Conserved strings in an Ising–XXZ model on two triangles that share a side

Each site has a spin ½ with Pauli matrices X, Y, Z, and a string is a product of these. Find the lowest eigenvalue E₀, and the next, of
  (a) H = 3Z₁Z₂ + 3Z₁Z₃ + 3Z₂Z₃ + 3Z₂Z₄ + 3Z₃Z₄ + 2X₂X₃ + 2Y₂Y₃
  (b) H = −Z₁Z₂ + 3Z₁Z₃ − Z₂Z₃ + 2Z₂Z₄ + 2Z₃Z₄ + X₃X₄ + Y₃Y₄ + X₁X₂ + Y₁Y₂
  (c) H = −Z₁Z₂ − Z₁Z₃ − 2Z₂Z₃ − 3Z₂Z₄ − 3Z₃Z₄ + 2X₁X₂ + 2Y₁Y₂ + 2X₃X₄ + 2Y₃Y₄
  (d) H = 2Z₁Z₂ + Z₁Z₃ + 2Z₂Z₃ + Z₂Z₄ + 2Z₃Z₄ + 4X₁X₃ + 4Y₁Y₃ + 4X₂X₄ + 4Y₂Y₄

Lower bounds are rounded down. Percentages come from the rounded numbers as printed.

(a) A sum Σ aP of mutually anticommuting strings squares to Σ a², so it is at least −√(Σ a²). Splitting the terms into such groups,
  2X₂X₃ + 3Z₁Z₃ ≥ −√(4 + 9) = −√13
  2Y₂Y₃ + 3Z₂Z₄ ≥ −√(4 + 9) = −√13
  3Z₁Z₂ + 3Z₂Z₃ + 3Z₃Z₄ ≥ −9 (term by term)
and E₀ ≥ −9 − 2√13 ≥ −16.2112.

The independent strings q₁ = Z₂Z₃ and q₂ = Z₁Z₄ commute with each other and with every term, so each can be set to ±1. Since Z₁Z₃ = q₁·Z₁Z₂, Z₂Z₄ = q₂·Z₁Z₂, Z₃Z₄ = q₁q₂·Z₁Z₂, Y₂Y₃ = −q₁·X₂X₃, Z₂Z₃ = q₁,
  H = 3q₁ + (3 + 3q₁ + 3q₂ + 3q₁q₂)Z₁Z₂ + (2 − 2q₁)X₂X₃.
Here Z₁Z₂ and X₂X₃ anticommute. In a sector their sum is traceless, and gives a square root with either sign.

Each row is a sector. Its lowest level is the constant, if any, minus the length of each vector of coefficients.
q₁ q₂ | constant | coefficients of Z₁Z₂, X₂X₃ | lowest level
+ + | 3 | (12, 0) | −9
+ − | 3 | (0, 0) | 3
− + | −3 | (0, 4) | −7
− − | −3 | (0, 4) | −7

Each choice of the q's and of the roots' signs holds two states. So E₀ = −9, with two states. The next level is −7, and the gap is 2. The first bound was 80% too low.

(b) Grouping the terms,
  Y₁Y₂ + 3Z₁Z₃ ≥ −√(1 + 9) = −√10
  −Z₂Z₃ + X₃X₄ ≥ −√(1 + 1) = −√2
  2Z₂Z₄ + Y₃Y₄ ≥ −√(4 + 1) = −√5
  X₁X₂ − Z₁Z₂ + 2Z₃Z₄ ≥ −4 (term by term)
and E₀ ≥ −4 − √2 − √5 − √10 ≥ −10.8126.

The independent strings q₁ = Z₁Z₂, q₂ = Z₃Z₄ and q₃ = X₁X₂X₃X₄ commute with each other and with every term, so each can be set to ±1. Since Z₂Z₃ = q₁·Z₁Z₃, Z₂Z₄ = q₁q₂·Z₁Z₃, Y₃Y₄ = −q₂·X₃X₄, X₁X₂ = q₃·X₃X₄, Y₁Y₂ = −q₁q₃·X₃X₄, Z₁Z₂ = q₁, Z₃Z₄ = q₂,
  H = −q₁ + 2q₂ + (3 − q₁ + 2q₁q₂)Z₁Z₃ + (1 − q₂ + q₃ − q₁q₃)X₃X₄.
Here Z₁Z₃ and X₃X₄ anticommute. In a sector their sum is traceless, and gives a square root with either sign.

q₁ q₂ q₃ | constant | coefficients of Z₁Z₃, X₃X₄ | lowest level
+ + + | 1 | (4, 0) | −3
+ + − | 1 | (4, 0) | −3
+ − + | −3 | (0, 2) | −5
+ − − | −3 | (0, 2) | −5
− + + | 3 | (2, 2) | 3 − 2√2 ≈ 0.172
− + − | 3 | (2, −2) | 3 − 2√2 ≈ 0.172
− − + | −1 | (6, 4) | −1 − 2√13 ≈ −8.211
− − − | −1 | (6, 0) | −7

Each choice of the q's and of the roots' signs holds one state. So E₀ = −1 − 2√13 ≈ −8.2111, with one state. The next level is −7, and the gap is −6 + 2√13 ≈ 1.2111. The first bound was 32% too low.

(c) Grouping the terms,
  2Y₁Y₂ − Z₁Z₃ ≥ −√(4 + 1) = −√5
  −2Z₂Z₃ + 2X₃X₄ ≥ −√(4 + 4) = −2√2
  −3Z₂Z₄ + 2Y₃Y₄ ≥ −√(9 + 4) = −√13
  2X₁X₂ − Z₁Z₂ − 3Z₃Z₄ ≥ −6 (term by term)
and E₀ ≥ −6 − 2√2 − √5 − √13 ≥ −14.6701.

Since Z₂Z₃ = q₁·Z₁Z₃, Z₂Z₄ = q₁q₂·Z₁Z₃, Y₁Y₂ = −q₁·X₁X₂, X₃X₄ = q₃·X₁X₂, Y₃Y₄ = −q₂q₃·X₁X₂, Z₁Z₂ = q₁, Z₃Z₄ = q₂,
  H = −q₁ − 3q₂ + (−1 − 2q₁ − 3q₁q₂)Z₁Z₃ + (2 − 2q₁ + 2q₃ − 2q₂q₃)X₁X₂.
Here Z₁Z₃ and X₁X₂ anticommute. In a sector their sum is traceless, and gives a square root with either sign.

q₁ q₂ q₃ | constant | coefficients of Z₁Z₃, X₁X₂ | lowest level
+ + + | −4 | (−6, 0) | −10
+ + − | −4 | (−6, 0) | −10
+ − + | 2 | (0, 4) | −2
+ − − | 2 | (0, −4) | −2
− + + | −2 | (4, 4) | −2 − 4√2 ≈ −7.657
− + − | −2 | (4, 4) | −2 − 4√2 ≈ −7.657
− − + | 4 | (−2, 8) | 4 − 2√17 ≈ −4.246
− − − | 4 | (−2, 0) | 2

Each choice of the q's and of the roots' signs holds one state. So E₀ = −10, with two states. The next level is −2 − 4√2, and the gap is 8 − 4√2 ≈ 2.3431. The first bound was 47% too low.

(d) Grouping the terms,
  2Z₁Z₂ + 4X₁X₃ ≥ −√(4 + 16) = −2√5
  2Z₂Z₃ + 4Y₁Y₃ ≥ −√(4 + 16) = −2√5
  2Z₃Z₄ + 4Y₂Y₄ ≥ −√(4 + 16) = −2√5
  Z₁Z₃ + 4X₂X₄ + Z₂Z₄ ≥ −6 (term by term)
and E₀ ≥ −6 − 6√5 ≥ −19.4165.

The independent strings q₁ = Z₁Z₃, q₂ = Z₂Z₄ and q₃ = X₁X₂X₃X₄ commute with each other and with every term, so each can be set to ±1. Since Z₂Z₃ = q₁·Z₁Z₂, Z₃Z₄ = q₁q₂·Z₁Z₂, Y₁Y₃ = −q₁·X₁X₃, X₂X₄ = q₃·X₁X₃, Y₂Y₄ = −q₂q₃·X₁X₃, Z₁Z₃ = q₁, Z₂Z₄ = q₂,
  H = q₁ + q₂ + (2 + 2q₁ + 2q₁q₂)Z₁Z₂ + (4 − 4q₁ + 4q₃ − 4q₂q₃)X₁X₃.
Here Z₁Z₂ and X₁X₃ anticommute. In a sector their sum is traceless, and gives a square root with either sign.

q₁ q₂ q₃ | constant | coefficients of Z₁Z₂, X₁X₃ | lowest level
+ + + | 2 | (6, 0) | −4
+ + − | 2 | (6, 0) | −4
+ − + | 0 | (2, 8) | −2√17 ≈ −8.246
+ − − | 0 | (2, −8) | −2√17 ≈ −8.246
− + + | 0 | (−2, 8) | −2√17 ≈ −8.246
− + − | 0 | (−2, 8) | −2√17 ≈ −8.246
− − + | −2 | (2, 16) | −2 − 2√65 ≈ −18.125
− − − | −2 | (2, 0) | −4

Each choice of the q's and of the roots' signs holds one state. So E₀ = −2 − 2√65 ≈ −18.1245, with one state. The next level is −2√17, and the gap is 2 − 2√17 + 2√65 ≈ 9.8783. The first bound was 7.1% too low.